Stability against breakup of p p d̄ K⁻

Four point charges move in continuous three-dimensional space, with H = Σ pᵢ²/2mᵢ + Σᵢ<ⱼ qᵢqⱼ/rᵢⱼ and ħ = 1. Particles 1 to 4 are d̄, p, p, K⁻, with charges −1, +1, +1, −1 and masses 17.75, 8.88, 8.88, 4.672 in muon masses, so that energies are in muonic hartree. Only Coulomb forces act, and nothing decays. E is the bottom of the spectrum, at zero total momentum, with identical particles symmetric in space. Labels such as 12 name groups of particles. Is there a bound state, and by how much?

All bounds are rounded outwards (lower ones down, upper ones up), with T and the required −V rounded up. Percentages come from the printed numbers and, except the first trial function's, are rounded down.

By the HVZ theorem the continuum starts at the lowest breakup into two fragments. A trial energy proves binding only against lower bounds on those. A fragment with no attraction counts as 0, and a pair with attraction −g/r and ν = 1/mᵢ + 1/mⱼ has −g²/(2ν). Triples are bounded below by a verified local energy (Barta) or by their pairs. Upper bounds come from Gaussians or from their own breakups. Rounded outwards:
12 (d̄ p), 13: g = 1, ν = 1/17.75 + 1/8.88, energy [−2.9595, −2.9594]
24 (p K⁻), 34: g = 1, ν = 1/8.88 + 1/4.672, energy [−1.5307, −1.5306]
123 (d̄ p p): [−3.1146, −3.0929], at least 4.5% below its pair 12
124 (d̄ p K⁻), 134: [−2.9644, −2.9594], not shown to be below its pair 12
234 (p p K⁻): [−1.6297, −1.6180], at least 5.7% below its pair 24

The breakups, up to symmetry, are:
fragments | their charges | energy
12 + 34 | 0, 0 | [−4.4902, −4.4900]
123 + 4 | +1, −1 | [−3.1146, −3.0929]
124 + 3 | −1, +1 | [−2.9644, −2.9594]
234 + 1 | +1, −1 | [−1.6297, −1.6180]
14 + 23 | −2, +2 | 0
The lowest is 12 + 34.

A first trial function is exp(−Σ aᵢⱼrᵢⱼ²), with a₁₂ = a₁₃ = 4.4, a₂₄ = a₃₄ = 1.1 and the rest zero. Its kinetic energy is (3/2)Σaν ≈ (3/2)(2 × 4.4 × 0.1690 + 2 × 1.1 × 0.3267) ≈ 3.31. Each ⟨1/r⟩ is √(8/(πΩ)), where Ω is the pair's resistance in a network of conductances aᵢⱼ: Ω₁₂ = Ω₁₃ = 0.2045, Ω₁₄ = 0.5682, Ω₂₃ = 0.3636, Ω₂₄ = Ω₃₄ = 0.5455. The potential energy is −2 × 3.529 + 2.117 + 2.646 − 2 × 2.161 ≈ −6.62. The total, about −3.31, is 26% short of −4.4902.

Sums of such Gaussians, symmetrized and with every aᵢⱼ locally optimized as a random search adds terms, under a growing cap on their widths, give in ball arithmetic the upper bounds U. Margins are relative, and rounded down.
Gaussians | U | margin below −4.4902 | seconds
1 | −3.83 | −14.8% | 0.02
3 | −4.38 | −2.46% | 0.07
8 | −4.55 | 1.33% | 0.2
20 | −4.6282 | 3.07% | 0.9
60 | −4.6429 | 3.40% | 2.6
200 | −4.6441 | 3.42% | 13

U first passes −4.4902 with eight Gaussians. The system is bound, by at least 0.153. A separate splitting of H into triples gives E ≥ −5.223, so the binding energy is at most 0.733.

In the last trial state (⟨1/r⟩ is rounded so as to raise the energy, and ⟨r⟩ is uncertified):
pairs | qᵢqⱼ | ⟨1/r⟩ | ⟨r⟩ | ⟨r⟩ of the pair alone
12, 13 | −1 | 4.1483 | 0.431 | 0.253
14 | +1 | 1.8702 | 0.710 | –
23 | +1 | 2.0668 | 0.649 | –
24, 34 | −1 | 2.4642 | 0.612 | 0.490
Its potential energy is thus V ≤ −9.2880, and its kinetic energy is found to be T ≤ 18.425/m₁ + 11.465/m₂ + 11.465/m₃ + 4.7847/m₄. For other masses the same state, best dilated, gives E ≤ −V²/(4T). That proves binding if it's below each breakup whose fragments don't have opposite charges, since a 1/r tail binds any that do. For example:
change | T | E ≤ | those breakups ≥ | verdict
m₁ × 0.8 | 4.9039 | −4.397 | −4.263 (12 + 34) | bound
m₁ × 1.25 | 4.4368 | −4.860 | −4.702 (12 + 34) | bound
m₂ × 0.8 | 4.9672 | −4.341 | −4.369 (13 + 24) | undecided
m₂ × 1.25 | 4.3862 | −4.916 | −4.946 (12 + 34) | undecided
m₄ × 0.8 | 4.9004 | −4.401 | −4.275 (12 + 34) | bound
m₄ × 1.25 | 4.4396 | −4.857 | −4.721 (12 + 34) | bound
m₂ and m₃ × 0.8 | 5.2900 | −4.076 | −3.946 (12 + 34) | bound
m₂ and m₃ × 1.25 | 4.1280 | −5.224 | −5.059 (12 + 34) | bound
At the original masses it's enough that −V ≥ 9.1333 > √(4 × 4.6444 × 4.4902). The repulsions add up to at most 3.937 and can only raise thresholds, so they could all be 3.9% stronger.

Suppose that only one level of the trial state's symmetry lay below ρ = −4.4902, which isn't proved. With the state's variance of 0.482 and ρ − U ≥ 0.153, Temple's inequality would give E ≥ −4.644138 − 0.482/0.153 ≥ −7.80, no better than −5.223. A further calculation, which weights the residual by the inverse kinetic energy (Lehmann and Goerisch), would give −4.64686. Without the hypothesis, this shows only that some level lies between that value and ρ.